Temple and Schur bounds for Ni₃Mn₂ as a triangular bipyramid

Sites 1, 2, 3 are Ni²⁺ (s = 1); sites 4, 5 are Mn²⁺ (s = 5/2). H = Σ J Sᵢ·Sⱼ over 9 bonds (model values, cm⁻¹):
J = 12 on 1–4, 2–4, 2–5, 3–4, 3–5
J = 8 on 1–5
J = −8 on 1–2, 1–3, 2–3
Bound E(S), the lowest energy of total spin S, and find the ground state's spin.

Bounds are rounded outwards (lower ones down, upper ones up), and the squared elements w and the terms of Schur's sum are rounded up. Errors and differences come from the printed numbers.

With S(…) summing spins, H is H₀ = −8 S₁·S₃ − 8 S(1,3)·S₂ + 12 S(1,2,3)·S(4,5) plus V = −4 S₁·S₅. If S(1,3), S(1,2,3) and S(4,5) have spins a, b and c, H₀ has Kambe's levels ε = −10 b(b+1) − 6 c(c+1) + 6 S(S+1) + 24. Also −4 S₁·S₅ ≥ −4×1×(5/2) = −10.

By Weyl, a sector's nth level is at least its nth ε − 10; ρ is this bound for n = 2. Its first Kambe state has ⟨H⟩ = η ≥ E, where each bond of V adds J × projection factors × the dot product of the groups it joins. V's squared elements w to other states follow from 6j symbols, and only nonzero ones are listed. Temple gives E ≥ η − Σw/(ρ − η) if η < ρ. The Schur complement gives E ≥ L if L < ρ and Σ w/(ε − 10 − L) ≤ η − L.

S = 2, 25 multiplets: (a, b, c) = (2, 3, 5) at ε = −240, (2, 3, 4) at −180, (2, 3, 3) at −132, (1, 2, 4) at −120, …
  η = −240 − 4×(1/3)×(1/2)×(−18) = −228, and ρ = −190.
  To (2, 3, 4) at −180: w = 4²×11/54 < 3.26
  To (1, 2, 4) at −120: w = 4²×55/72 < 12.23
  To (2, 2, 4) at −120: w = 4²×55/216 < 4.075
  Temple: E ≥ −228 − 19.565/38 ≥ −228.515.
  Schur: L = −228.252 works, as 3.26/38.252 + 12.23/98.252 + 4.075/98.252 ≤ 0.0853 + 0.1245 + 0.0415 = 0.2513 ≤ 0.252.

S = 1, 19 multiplets: (a, b, c) = (2, 3, 4) at ε = −204, (2, 3, 3) at −156, (2, 3, 2) at −120, (1, 2, 3) at −96, …
  η = −204 − 4×(1/3)×(1/2)×(−15) = −194, and ρ = −166.
  To (2, 3, 3) at −156: w = 4²×5/21 < 3.81
  To (1, 2, 3) at −96: w = 4²×10/7 < 22.86
  To (2, 2, 3) at −96: w = 4²×10/21 < 7.62
  Temple: E ≥ −194 − 34.29/28 ≥ −195.225.
  Schur: L = −194.479 works, as 3.81/28.479 + 22.86/88.479 + 7.62/88.479 ≤ 0.1338 + 0.2584 + 0.0862 = 0.4784 ≤ 0.479.

S = 3, 26 multiplets: (a, b, c) = (2, 3, 5) at ε = −204, (1, 2, 5) at −144, (2, 2, 5) at −144, (2, 3, 4) at −144, …
  η = −204 − 4×(1/3)×(1/2)×(−15) = −194, and ρ = −154.
  To (1, 2, 5) at −144: w = 4²×3/4 = 12
  To (2, 2, 5) at −144: w = 4²×1/4 = 4
  To (2, 3, 4) at −144: w = 4²×25/54 < 7.408
  To (1, 2, 4) at −84: w = 4²×11/18 < 9.778
  To (2, 2, 4) at −84: w = 4²×11/54 < 3.26
  Temple: E ≥ −194 − 36.446/40 ≥ −194.912.
  Schur: L = −194.705 works, as 12/40.705 + 4/40.705 + 7.408/40.705 + 9.778/100.705 + 3.26/100.705 ≤ 0.2949 + 0.0983 + 0.182 + 0.0971 + 0.0324 = 0.7047 ≤ 0.705.

Diagonalization certifies −228.211221 ≤ E(2) ≤ −228.211220. Errors from that upper end, relative to η − E ≈ −228 + 228.21122 = 0.21122, with Schur and Ritz keeping the lowest Kambe states exactly:
  Weyl: ≥ −250 (10316%)
  Temple: ≥ −228.515 (144%)
  1 state: ≥ −228.252 (19%), ≤ −228 (100%)
  2 states: ≥ −228.232 (9.8%), ≤ −228.057 (73%)
  3 states: ≥ −228.232 (9.8%), ≤ −228.057 (73%)
  5 states: ≥ −228.211241 (<0.01%), ≤ −228.21062 (0.28%)
  9 states: ≥ −228.211231 (<0.01%), ≤ −228.21091 (0.15%)
With the true second level, about −171.93, in place of ρ, Temple's formula would give −228 − 19.565/56.07 ≈ −228.349, an error of 65%.

For other spins Weyl gives E(0) ≥ −178 from (2, 3, 3), E(4) ≥ −166 from (2, 3, 5), E(5) ≥ −106 from (2, 3, 5), and no less for the rest. So S = 2 is lowest, by between −194.705 + 228.21122 = 33.50622 and −194 + 228.211221 = 34.211221 cm⁻¹.